Certifying the spin gap of the dication of [5]dendralene in the Pariser–Parr–Pople model

The neutral parent is C₁₀H₁₂, with the SMILES C=CC(=C)C(=C)C(=C)C=C. Its 10 carbons, numbered in that order, have one π orbital each, and the nine bonds are 1–2–3–4, 5–6, 7–8, 9–10, 3–5, 5–7 and 7–9. The Hamiltonian is H = −Σ tᵢⱼhᵢⱼ + U Σ nᵢ↑nᵢ↓ + Σ Vᵢⱼ(nᵢ − 1)(nⱼ − 1), where hᵢⱼ = Σσ (c†ᵢσ cⱼσ + h.c.) hops along a bond. The hopping tᵢⱼ is 2.2 eV on 2–3, 3–5, 5–7 and 7–9, and 2.6 eV on the other bonds, with U = 11.13 eV. The geometry is idealized as flat, with bonds of 1.4 Å and 120° angles; 1–2–3–5, 2–3–5–7, 3–5–7–9 and 5–7–9–10 are trans. The last sum has each pair of atoms once. At r Å apart, Vᵢⱼ is the Mataga–Nishimoto form U/(1 + Ur/14.4) rounded to 0.01 eV, which at the shortest distances gives 5.35 eV at 1.40 Å, 3.87 eV at 2.425 Å and 3.52 eV at 2.80 Å.

For eight π electrons in this finite lattice model, E(S) is the lowest energy with total spin S. Which spin lies lowest, and by how much?

Bounds are rounded outwards (lower ones down, upper ones up). Gaps and ratios come from the rounded numbers.

The Hückel levels are ±5.1286, ±3.9231, ±2.6000, ±1.7231 and ±1.3181 eV, so eight free electrons close a shell below a gap of 0.4050 eV. Atom by atom, the frontier orbitals are (0.42, 0.28, −0.28, −0.42, 0, 0, 0.28, 0.42, −0.28, −0.42) at −1.7231 eV and (0.26, 0.13, −0.23, −0.45, 0.26, 0.51, −0.23, −0.45, 0.13, 0.26) at −1.3181 eV. The table has the first four of the five possible spins.

S | multiplets | free electrons | E(S) ≤ (Lanczos vector)
0 | 13,860 | −26.75 | −17.1544
1 | 20,790 | −26.34 | −17.1421
2 | 8,250 | −22.43 | −14.6883
3 | 1,155 | −16.78 | −10.9829

The trial states suggest Δ = E(1) − E(0) ≈ 0.0123 eV, but a positive lower bound on Δ needs a lower bound on E(1) above −17.1544 eV. We minimize ⟨H⟩ over moments for which ⟨A†B⟩ is a positive semidefinite matrix, and verify the dual solution in interval arithmetic. The sector enters as ⟨A†Z⟩ = 0 for Z = Σnᵢ − 8 and the total Sᶻ − S and S⁺, which annihilate a multiplet's top state. Moments are averaged over the symmetry (1↔10, 2↔9, 3↔7, 4↔8). Rung 0 draws A and B from 1, cᵢσ, nᵢ, nᵢ↑nᵢ↓, cᵢ↑cᵢ↓ and the spins Sᵢ, and each later rung adds a family, all together with adjoints, spin-rotated images and i ↔ j.

rung | added | moments | seconds | E(0) ≥ | E(1) ≥ | Δ ≥ | Δ ≤
0 | – | 183 and 331 | 0.4 | −24.9987 | −24.8063 | −7.6519 | 7.8566
1 | nᵢ↓cᵢ↑ on the 10 atoms | 254 and 473 | 0.5 | −20.9061 | −20.2648 | −3.1104 | 3.7640
2 | c†ᵢσ cⱼσ′ and cᵢσ cⱼσ′ on the 9 bonds | 500 and 1119 | 3.5 | −18.7007 | −18.0880 | −0.9336 | 1.5586
3 | Sᶻᵢcⱼ↑ + S⁻ᵢcⱼ↓ on the 9 bonds | 698 and 1515 | 5.9 | −18.1508 | −17.7685 | −0.6141 | 1.0087
4 | nᵢcⱼ↑ on the 9 bonds | 1001 and 2132 | 12 | −17.8153 | −17.5217 | −0.3673 | 0.6732
5 | c†ⱼ↓cᵢ↑cᵢ↓ on the 9 bonds | 1404 and 2938 | 26 | −17.6159 | −17.4125 | −0.2581 | 0.4738

No rung proves Δ > 0: the last leaves 0.2704 eV between the bounds on E(1), which is 22 times the expected gap. The differences of each rung's two lower bounds, 0.6413, 0.6127, 0.3823, 0.2936 and 0.2034 eV from rung 1 on, are only estimates. At rung 4, a rotation-invariant mixture with only ⟨S²⟩ ≥ 2 has 1001 moments and gives E(1) ≥ −17.8159 eV, a loss of 0.2942 eV. Keeping Sᶻ = 1 but dropping the condition on S⁺ gives −17.5226 eV, a loss of 0.0009 eV.

Some uncertified moments at rung 5, beside the symmetry-averaged trial states', are:

moment | S = 0, optimum | S = 0, trial | S = 1, optimum | S = 1, trial
⟨Sᶻ₁⟩ | 0.000 | 0.000 | 0.158 | 0.167
⟨Sᶻ₂⟩ | 0.000 | 0.000 | 0.059 | 0.054
⟨Sᶻ₃⟩ | 0.000 | 0.000 | 0.008 | 0.005
⟨Sᶻ₄⟩ | 0.000 | 0.000 | 0.233 | 0.246
⟨Sᶻ₅⟩ | 0.000 | 0.000 | 0.009 | 0.002
⟨Sᶻ₆⟩ | 0.000 | 0.000 | 0.076 | 0.054
⟨h₁₂⟩ | 1.332 | 1.326 | 1.310 | 1.317
⟨h₂₃⟩ | 0.977 | 0.988 | 0.980 | 0.993
⟨h₃₄⟩ | 1.231 | 1.221 | 1.217 | 1.222
⟨h₃₅⟩ | 0.765 | 0.696 | 0.742 | 0.686
⟨h₅₆⟩ | 1.407 | 1.500 | 1.435 | 1.509
electrons per orbital at −3.9231 | 1.919 | 1.922 | 1.909 | 1.918
electrons per orbital at −2.6000 | 1.799 | 1.776 | 1.814 | 1.823
electrons per orbital at −1.7231 | 1.307 | 1.213 | 1.002 | 0.983
electrons per orbital at −1.3181 | 0.739 | 0.833 | 1.001 | 1.024